A four-state model of the dipole moment μ_z of 2,2,2-trifluoroethanol, bounded by hand

2,2,2-Trifluoroethanol, C₂H₃F₃O, has the SMILES OCC(F)(F)F, whose order numbers its heavy atoms. The conformer taken has these (x, y, z) in Å: O1 (0.06, −0.53, −1.54), C2 (0.17, 0.45, −0.53), C3 (0.04, −0.14, 0.86), F4 (0.08, 0.83, 1.80), F5 (1.02, −1.02, 1.13), F6 (−1.14, −0.80, 0.98), H on O1 (−0.81, −0.95, −1.45), H on C2 (−0.59, 1.25, −0.62), H on C2 (1.16, 0.91, −0.63). Take the Coulomb Hamiltonian Ĥ of 8 electrons (42 more are frozen) in 7 orbitals: 22a² 23a² 24a² 25a² of Hartree–Fock (RHF) in cc-pVDZ, and the span of their 3 most occupied MP2 natural virtuals. A is the dipole moment μ_z, Σqz over all charges q, about the centre of nuclear charge (in D).

Keep only the RHF determinant Φ and the normalized parts 22a 25a → 27a 28a of ĤΦ, 22a → 27a of AΦ and 25a² → 28a² of ĤΦ. In that order, rounding defines a finite model. With rows separated by semicolons, the energy above Φ's, in 0.01 Eh, is
H = [0, 13, 0, 11; 13, 232, 8, 12; 0, 8, 113, 0; 11, 12, 0, 218],
and A = −1.015 + 0.1B, with
B = [0, 0, 14, 0; 0, 28, 14, 0; 14, 14, 16, 0; 0, 0, 0, 23].
Enclose ⟨B⟩ in the lowest eigenvector ψ of H, whose eigenvalue is E₀. Bounds are rounded outwards.

The bounds on s² and 2sΔ, and the second proof's energy U, are rounded up before they are used. Widths and the percentage come from the printed numbers.

Without its first row and column, H has Gershgorin discs that start at 232 − 8 − 12 = 212, 113 − 8 = 105 and 218 − 12 = 206. By interlacing, its second eigenvalue is at least β = 105. The discs of B give −14 ≤ B ≤ 44. A trial vector with mean energy U and variance σ² is within an angle of ψ whose sine s obeys s² ≤ σ²/(σ² + (β − U)²). If B has mean b and variance Δ² in it, splitting ψ along and across it gives b − 2sΔ − s²(b + 14) ≤ ⟨B⟩ ≤ b + 2sΔ + s²(44 − b).

Φ itself has U = b = 0, σ² = 13² + 11² = 290 and Δ² = 14² = 196. So s² ≤ 290/(290 + 105²) ≈ 0.0257, 2sΔ ≤ 4.49, and ⟨B⟩ lies in [−5, 6].

First-order perturbation theory gives (1, −13/232, 0/113, −11/218), and 20 times that rounds to v = (20, −1, 0, −1). Then v·v = 402, Hv = (−24, 16, −8, −10) and Bv = (0, −28, 266, −23), so U = −486/402 ≈ −1.20896, σ² = 996/402 − U² ≈ 1.0160, b = 51/402 ≈ 0.127 and Δ² = 72069/402 − b² ≈ 179.3. So s² ≤ 1.0160/(1.0160 + 106.209²) ≈ 9.01×10⁻⁵, 2sΔ ≤ 0.255, and ⟨B⟩ lies in [−0.13, 0.39].

Correcting each entry but the first by its residual over H_ii − U gives (20, −1 − 14.8/233.2, 8/114.2, −1 + 11.2/219.2), and 25 times that rounds to v = (500, −27, 2, −24). Then v·v = 251309, Hv = (−615, −36, 10, −56) and Bv = (28, −728, 6654, −552), so U = −305164/251309 ≈ −1.2142979, σ² = 382757/251309 − U² ≈ 0.048534, b = 60212/251309 ≈ 0.240 and Δ² = 45111188/251309 − b² ≈ 179.4. So s² ≤ 0.048534/(0.048534 + 106.214²) ≈ 4.31×10⁻⁶, 2sΔ ≤ 0.0557, and ⟨B⟩ lies in [0.18, 0.30].

A second proof needs no gap. If H + λB − L is positive, its mean in ψ gives λ⟨B⟩ ≥ L − E₀ ≥ L − U, with U = −1.21429 from the last v. Each L is just under the lowest eigenvalue of H + λB, found numerically, at the best of 12 round λ of each sign. For λ = 0.01 and L = −1.21238 that matrix is [1.21238, 13, 0.14, 11; 13, 233.49238, 8.14, 12; 0.14, 8.14, 114.37238, 0; 11, 12, 0, 219.44238]. Eliminating from the last row up, exactly but shown rounded, leaves [0.660982, 12.398475, 0.14; 12.398475, 232.836171, 8.14; 0.14, 8.14, 114.37238], then [0.660811, 12.388511; 12.388511, 232.256839], and finally 0.660811 − 12.388511²/232.256839 ≈ 1×10⁻⁵. All pivots are positive, so ⟨B⟩ ≥ (−1.21238 + 1.21429)/0.01 = 0.191.

For λ = −0.01 and L = −1.21697 that matrix is [1.21697, 13, −0.14, 11; 13, 232.93697, 7.86, 12; −0.14, 7.86, 114.05697, 0; 11, 12, 0, 218.98697]. Eliminating from the last row up, exactly but shown rounded, leaves [0.664426, 12.397224, −0.14; 12.397224, 232.279397, 7.86; −0.14, 7.86, 114.05697], then [0.664254, 12.406872; 12.406872, 231.737741], and finally 0.664254 − 12.406872²/231.737741 ≈ 1×10⁻⁵. All pivots are positive, so ⟨B⟩ ≤ (−1.21697 + 1.21429)/(−0.01) = 0.268.

The second proof's interval is 1.6 times narrower than the first proof's best. Together they put ⟨B⟩ in [0.191, 0.268], and this model's ⟨A⟩ in [−0.9959, −0.9882] D. Diagonalization (uncertified) gives E₀ = −1.21451, a second eigenvalue of 112.5 against β = 105, and ⟨B⟩ = 0.230, of whose size the width is 33%. With all ¹A states of these orbitals, ⟨A⟩ would be −1.03; the bounds cover neither the truncation nor the rounding.